Choosing moments to bound the energy of a C₂₂H₁₆ hydrocarbon with four hexagons in the Hubbard model

The molecule is C₂₂H₁₆, with the SMILES C=Cc1cccc2cc3cc4cccc(C=C)c4cc3cc12. Its 22 carbons, numbered in that order, have one π orbital each, and the 25 bonds are 1–2–…–17, 18–19–20–21–22, 3–22, 7–22, 9–20, 11–18 and 15–18. The Hamiltonian is H = −t Σ hᵢⱼ + U Σ nᵢ↑nᵢ↓, where hᵢⱼ = Σσ (c†ᵢσ cⱼσ + h.c.) hops along a bond. Here t = 1 and U = 6, so energies are in units of t.

E₀ is the lowest energy of this finite lattice model with 22 π electrons. Which of eight families of constraints raise a lower bound on it most cheaply?

Bounds are rounded outwards (lower ones down, upper ones up). Unless stated otherwise, gaps and percentages come from the printed numbers.

The Hückel levels are ±2.499, ±2.284, ±1.902, ±1.557, ±1.534, ±1.284, ±1.176, ±1, ±0.842, ±0.575 and ±0.264, so 22 free electrons close a shell below a gap of 0.528, at a total of −29.83. With the interaction, the best determinant found, which breaks spin symmetry with |n↑ − n↓| up to 0.94, gives E₀ ≤ −8.019, and a matrix-product state of bond dimension 200 gives E₀ ≤ −10.184. Their difference, 2.165, serves as the correlation energy.

A ground state makes the matrix ⟨A†B⟩ positive semidefinite for A, B in any list of operators, and has ⟨A†(Σnᵢ − 22)⟩ = 0, so the least ⟨H⟩ under these conditions is a lower bound. The first list has 1, cᵢσ, nᵢ, nᵢ↑nᵢ↓, cᵢ↑cᵢ↓, the spins Sᵢ and their adjoints. Averaging over spin rotations, particle–hole conjugation and the twofold symmetry of H leaves 557 unknown moments, and the bound is −29.835, which up to rounding is no better than dropping the interaction. No state has the optimal moments found. They make atom 2 empty, single and double with probabilities p₀ = 0.000, p₁ = 1.000 and p₂ = 0.000, for which Cauchy–Schwarz limits √(⟨h₁₂⟩² + ⟨h₂₃⟩²) to √(8p₁)(√p₀ + √p₂) = 0.00, yet they have √(1.791² + 0.859²) = 1.99.

At atom 3 the equations of motion are
  [c₃↑, H] = −c₂↑ − c₄↑ − c₂₂↑ + 6n₃↓c₃↑,
  [n₃↓c₃↑, H] = 6n₃↓c₃↑ − (n₃↓c₂↑ − S⁻₃c₂↓ + c†₂↓c₃↑c₃↓) − (n₃↓c₄↑ − S⁻₃c₄↓ + c†₄↓c₃↑c₃↓) − (n₃↓c₂₂↑ − S⁻₃c₂₂↓ + c†₂₂↓c₃↑c₃↓).
They suggest some of these eight candidates, each taken together with adjoints, spin-rotated images and i ↔ j:
- Hubbard operators: nᵢ↓cᵢ↑ on the 22 atoms
- bond hops: c†ᵢσ cⱼσ′ on the 25 bonds
- bond pairs: cᵢσ cⱼσ′ on the 25 bonds
- spin-dressed electrons: Sᶻᵢcⱼ↑ + S⁻ᵢcⱼ↓ on the 25 bonds
- pair-dressed holes: c†ⱼ↓cᵢ↑cᵢ↓ on the 25 bonds
- electron triples: cᵢ↑cᵢ↓cⱼ↑ on the 25 bonds
- exchange operators: Sᵢ·Sⱼ on the 25 bonds
- three-site density matrices: ρ ⪰ 0 on the 36 connected triples

Each round tries every candidate left. The table gives the share of the remaining gap that it closes, and in brackets the moments that it adds. Of those that close at least 2% and a third of the round's largest share, the best per added moment is kept. A row ends when its family is kept. We stop after four rounds. Figures for sets whose bounds aren't printed use unrounded values.

candidate | round 1 | round 2 | round 3 | round 4
Hubbard operators | 87% (171)
bond hops | 81% (855) | 1% (855) | 12% (836) | 0.3% (762)
bond pairs | 56% (312) | 0% (312) | 0% (293) | 1% (274)
spin-dressed electrons | 0% (546) | 50% (783)
pair-dressed holes | 52% (516) | 5% (766) | 1% (1330) | 9% (1220)
electron triples | 0% (332) | 0% (319) | 0% (319) | 0.2% (264)
exchange operators | 0% (406) | 0% (406) | 0% (406) | 0% (351)
three-site density matrices | 77% (671) | 22% (622) | 31% (531)

round | added | moments | largest block | seconds for the kept set | E₀ ≥ | gap/correlation energy
1 | Hubbard operators | 728 | 24 | 0.2 | −12.821 | 122%
2 | spin-dressed electrons | 1511 | 50 | 1.2 | −11.500 | 61%
3 | three-site density matrices | 2042 | 50 | 5.5 | −11.093 | 42%
4 | pair-dressed holes | 3262 | 76 | 11 | −11.009 | 38%

The spin-dressed electrons work together with the Hubbard operators: they raise the bound by under 0.001 in round 1, but by 1.321 in round 2. Once the Hubbard operators are in, the gain from bond hops falls from 15.970 to 0.024. Leaving one family out of the final set multiplies its gap by 2.9 (Hubbard operators), 1.99 (spin-dressed electrons), 1.58 (three-site density matrices) and 1.10 (pair-dressed holes).

Here are some uncertified moments of the optima found, beside the symmetry-averaged trial state's. Spin correlations are left out where the energy needn't fix them yet.

moment | round 1 | round 2 | round 4 | trial state
⟨n₁↑n₁↓⟩ | 0.036 | 0.038 | 0.040 | 0.041
⟨n₂↑n₂↓⟩ | 0.061 | 0.061 | 0.061 | 0.059
⟨n₃↑n₃↓⟩ | 0.075 | 0.076 | 0.078 | 0.075
⟨n₄↑n₄↓⟩ | 0.058 | 0.061 | 0.063 | 0.062
⟨n₅↑n₅↓⟩ | 0.062 | 0.062 | 0.064 | 0.063
⟨n₆↑n₆↓⟩ | 0.057 | 0.060 | 0.063 | 0.061
⟨n₇↑n₇↓⟩ | 0.077 | 0.078 | 0.080 | 0.080
⟨h₁₂⟩ | 1.007 | 0.992 | 1.008 | 1.036
⟨h₂₃⟩ | 0.799 | 0.692 | 0.608 | 0.542
⟨h₃₄⟩ | 0.834 | 0.824 | 0.867 | 0.843
⟨h₃,₂₂⟩ | 0.760 | 0.728 | 0.716 | 0.648
⟨h₄₅⟩ | 0.906 | 0.852 | 0.806 | 0.740
⟨h₅₆⟩ | 0.909 | 0.869 | 0.890 | 0.885
⟨h₆₇⟩ | 0.825 | 0.788 | 0.768 | 0.676
⟨S₁·S₂⟩ | – | −0.580 | −0.581 | −0.606
⟨S₂·S₃⟩ | – | −0.329 | −0.224 | −0.183
⟨S₃·S₄⟩ | – | −0.424 | −0.409 | −0.403
⟨S₃·S₂₂⟩ | – | −0.353 | −0.270 | −0.241
⟨S₄·S₅⟩ | – | −0.446 | −0.370 | −0.329
⟨S₅·S₆⟩ | – | −0.461 | −0.436 | −0.447

With the multipliers checked in interval arithmetic, the families kept give −11.009 ≤ E₀ ≤ −10.184. For other values of U, here is the bracket with the first list and Hubbard operators, and the share of it that one more family closes.

U | 1 | 2 | 4 | 8 | 16
E₀ ≤ | −24.715 | −20.378 | −13.996 | −7.906 | −4.106
E₀ ≥ | −25.038 | −21.366 | −16.193 | −10.507 | −5.919
bond hops | 0% | 0.1% | 1% | 1% | 1%
bond pairs | 0% | 0% | 0% | 0% | 0%
spin-dressed electrons | 49% | 53% | 50% | 51% | 55%
pair-dressed holes | 9% | 8% | 6% | 4% | 2%
electron triples | 0% | 0% | 0% | 0% | 0%
exchange operators | 0% | 0% | 0% | 0% | 0%
three-site density matrices | 9% | 13% | 18% | 26% | 35%